4-state Potts model on the trellis lattice, with J₁, J₂, J₂′, J₃ and J₄

The infinite trellis lattice has sites (0,0), (0,1), repeated with periods (2,0) and (1,2), with metric R² = x² + 3y². Each site has one of 4 colours s, and H = Σ J δ(sᵢ, sⱼ), counting each pair once, with couplings labelled by symmetry class.

class | R² | example | pairs per site
1 | 3 | (0,0) to (0,1) | 1/2
2 | 4 | (1,−1) to (0,0) | 1
2′ | 4 | (0,0) to (2,0) | 1
3 | 7 | (0,0) to (2,1) | 1
4 | 12 | (3,−1) to (0,0) | 1

Bound the ground-state energy per site, E₀, for (J₁, J₂, J₂′, J₃, J₄) = (20, −17, 4, −5, 2), (6, −5, 1, 3, 3), (8, −6, 5, 1, −2) and (20, −22, 19, −6, 14).

With spatial averages P = ⟨δ(sᵢ, sⱼ)⟩, the energy per site is E = (1/2)J₁P₁ + J₂P₂ + J₂′P₂′ + J₃P₃ + J₄P₄. An inequality that holds in every state of a small cluster can be averaged over all the cluster's symmetry images. That makes it a linear constraint on these moments in any configuration, periodic or not. Below, a, b, c, … are the values on a cluster's sites, in order, and brackets give the classes of their pairs. Each step adds a constraint that the last optimum violates, and minimizes E again. The steps were picked from a wider search, with the final certificate known.

For (20, −17, 4, −5, 2), E = 10P₁ − 17P₂ + 4P₂′ − 5P₃ + 2P₄. Term by term, E ≥ −22 at the moments (P₁, P₂, P₂′, P₃, P₄) = (0, 1, 0, 1, 0).
On the equilateral triangle a (1,−1), b (0,0), c (2,0) [ab, ac in class 2; bc in 2′], weights −1, 1, 1 give ⟨Σ N²⟩ = 3 − 4P₂ + 2P₂′ ≥ 1, or L₁ = 1 − 2P₂ + P₂′ ≥ 0. Here N is the total weight of the sites of one colour, and 4 integers with a given sum have the least Σ N² when as equal as possible. It was −1 at the last optimum; now linear programming gives E ≥ −18 at (0, 1, 1, 1, 0).
On the right triangle a (0,0), b (2,0), c (0,1) [ac in 1; ab in 2′; bc in 3], weights 1, −1, 1 give ⟨Σ N²⟩ = 3 + 2P₁ − 2P₂′ − 2P₃ ≥ 1, or L₂ = 1 + P₁ − P₂′ − P₃ ≥ 0. It was −1; now E ≥ −27/2 at (0, 1/2, 0, 1, 0).
On a (1,−1), b (2,0), c (0,1), d (−2,0) [ab in 2; bc, cd in 3; da in 4], one of a = b, b = c, c = d, d ≠ a must fail. Their failure rates obey (1 − P₂) + 2(1 − P₃) + (P₄) ≥ 1, or L₃ = 2 − P₂ − 2P₃ + P₄ ≥ 0. It was −1/2; now E ≥ −40/3 at (0, 2/3, 1/3, 2/3, 0).
The certificate is E + 40/3 = (25/3)L₁ + (13/3)L₂ + (1/3)L₃ + (17/3)P₁ + (5/3)P₄, in which no term is negative. From above, a search of periodic cells suggests colour 1 where 2x + 3y ≡ 0, 1, 5 mod 6; otherwise colour 2 (6-site cell). Per cell 0 of 3, 4 of 6, 2 of 6, 4 of 6 and 0 of 6 pairs are alike, which matches the optimum, so E₀ = −40/3.
Relative to the ordering energy (a uniformly random configuration’s energy minus this one’s), −3/2 + 40/3 = 71/6, the gap went 73%, 39%, 1.4%, 0, and dropping one constraint reopens it to 56% (L₁), 23% (L₂) or 1.4% (L₃). For general couplings the multipliers are (J₃ − 2J₂ − J₂′)/3 on L₁, (J₃ − 2J₂ − 4J₂′)/3 on L₂, (J₂ + 2J₂′ − 2J₃)/3 on L₃, (3J₁ + 4J₂ + 8J₂′ − 2J₃)/6 on P₁ and (2J₃ + 3J₄ − J₂ − 2J₂′)/3 on P₄. Varying J₃ alone, the proof holds for −15/2 ≤ J₃ ≤ −9/2. Below −15/2 the structure is beaten by colour 1 where 2x − y ≡ 0, 3 mod 8; otherwise colour 2 (4-site cell), with moments (0, 1/2, 0, 1, 1/2).

For (6, −5, 1, 3, 3), E = 3P₁ − 5P₂ + P₂′ + 3P₃ + 3P₄. With L₁ to L₃, E ≥ −4 at (0, 1, 1, 0, 0).
On (1,−1), (−2,0), (0,0) [ac in 2; bc in 2′; ab in 4], weights 1, 1, −1 give ⟨Σ N²⟩ = 3 − 2P₂ − 2P₂′ + 2P₄ ≥ 1, or L₄ = 1 − P₂ − P₂′ + P₄ ≥ 0. It was −1; now E ≥ −3 at (0, 2/3, 1/3, 0, 0).
The certificate is E + 3 = 2L₁ + L₄ + 3P₁ + 3P₃ + 2P₄. Take colour 1 where 4x + 3y ≡ 0, 1, 8 mod 12; colour 2 for 3, 10, 11; colour 3 for 4, 5, 9; otherwise colour 4 (12-site cell). Per cell 0 of 6, 8 of 12, 4 of 12, 0 of 12 and 0 of 12 pairs are alike, which matches the optimum, so E₀ = −3.
Relative to the ordering energy, 5/4 + 3 = 17/4, the gap went 24%, 0, and dropping one constraint reopens it to 47% (L₁) or 24% (L₄). The simpler choice of colour 1 where 2x − 3y ≡ 0, 5 mod 16; colour 2 for 4, 9; colour 3 for 8, 13; otherwise colour 4 (8-site cell) has moments (0, 1/2, 0, 0, 0), so the certificate's nonzero term is L₄ = 1/2, and it lies 1/2 above the lower bound.

For (8, −6, 5, 1, −2), E = 4P₁ − 6P₂ + 5P₂′ + P₃ − 2P₄. With L₁ to L₄, E ≥ −5 at (0, 1/2, 0, 0, 1).
On the sites of L₄, weights −1, 1, 1 give ⟨Σ N²⟩ = 3 − 2P₂ + 2P₂′ − 2P₄ ≥ 1, or L₅ = 1 − P₂ + P₂′ − P₄ ≥ 0. It was −1/2; now E ≥ −4 at (0, 1/2, 0, 0, 1/2).
The certificate is E + 4 = 2L₁ + 2L₅ + 4P₁ + P₂′ + P₃. Take colour 1 at (1,−1), (0,0); colour 2 at (0,1), (3,2); colour 3 at (2,1), (1,2); otherwise colour 4, with periods (4,0), (2,4) (8-site cell). Per cell 0 of 4, 4 of 8, 0 of 8, 0 of 8 and 4 of 8 pairs are alike, which matches the optimum, so E₀ = −4.
Relative to the ordering energy, 1/2 + 4 = 9/2, the gap went 22%, 0, and dropping one constraint reopens it to 44% (L₁) or 22% (L₅). As P₄ = 1/2 + (1/2)L₁ − L₅ + (1/2)P₂′, any configuration within ε of E₀ has 1/2 − (1/2)ε ≤ P₄ ≤ 1/2 + (1/2)ε.

For (20, −22, 19, −6, 14), E = 10P₁ − 22P₂ + 19P₂′ − 6P₃ + 14P₄. With L₁ to L₅, E ≥ −31/2 at (0, 1/2, 0, 3/4, 0).
On a (0,0), b (0,1), c (2,1), d (−1,2), e (1,2), with [ab] for δ(a, b), add these lines, whose means follow the arrows:
  [ab] → P₁
  −([bd] + [be] + [ce]) → −3P₂
  [bc] + [de] → 2P₂′
  −[ac] → −P₃
  [cd] → P₄
  [ae] − [ad] → 0, in a further class 5, with R² = 13
Over 4⁵ states the least sum is −2, so L₆ = 2 + P₁ − 3P₂ + 2P₂′ − P₃ + P₄ ≥ 0. It was −1/4; now E ≥ −14 at (0, 1/2, 0, 1/2, 0).
The certificate is E + 14 = 2L₁ + 6L₆ + 4P₁ + 5P₂′ + 8P₄. Take colour 1 where 2x + 3y ≡ 0, 1 mod 6; colour 2 for 4, 5; otherwise colour 3 (6-site cell). Per cell 0 of 3, 3 of 6, 0 of 6, 3 of 6 and 0 of 6 pairs are alike, which matches the optimum, so E₀ = −14.
Relative to the ordering energy, 15/4 + 14 = 71/4, the gap went 8.5%, 0, and dropping one constraint reopens it to 3.8% (L₁) or 8.5% (L₆). For general couplings the multipliers are (3J₃ − J₂)/2 on L₁, −J₃ on L₆, (J₁ + 2J₃)/2 on P₁, (J₂ + 2J₂′ + J₃)/2 on P₂′ and J₃ + J₄ on P₄. Varying J₂′ alone, the proof holds for J₂′ ≥ 14. Below 14 the structure is beaten by colour 1 where 2x + 3y ≡ 0, 1, 5 mod 6; otherwise colour 2 (6-site cell), with moments (0, 2/3, 1/3, 2/3, 0).

The searches whose results were kept took 0.05 s, with candidate clusters and inequalities already listed.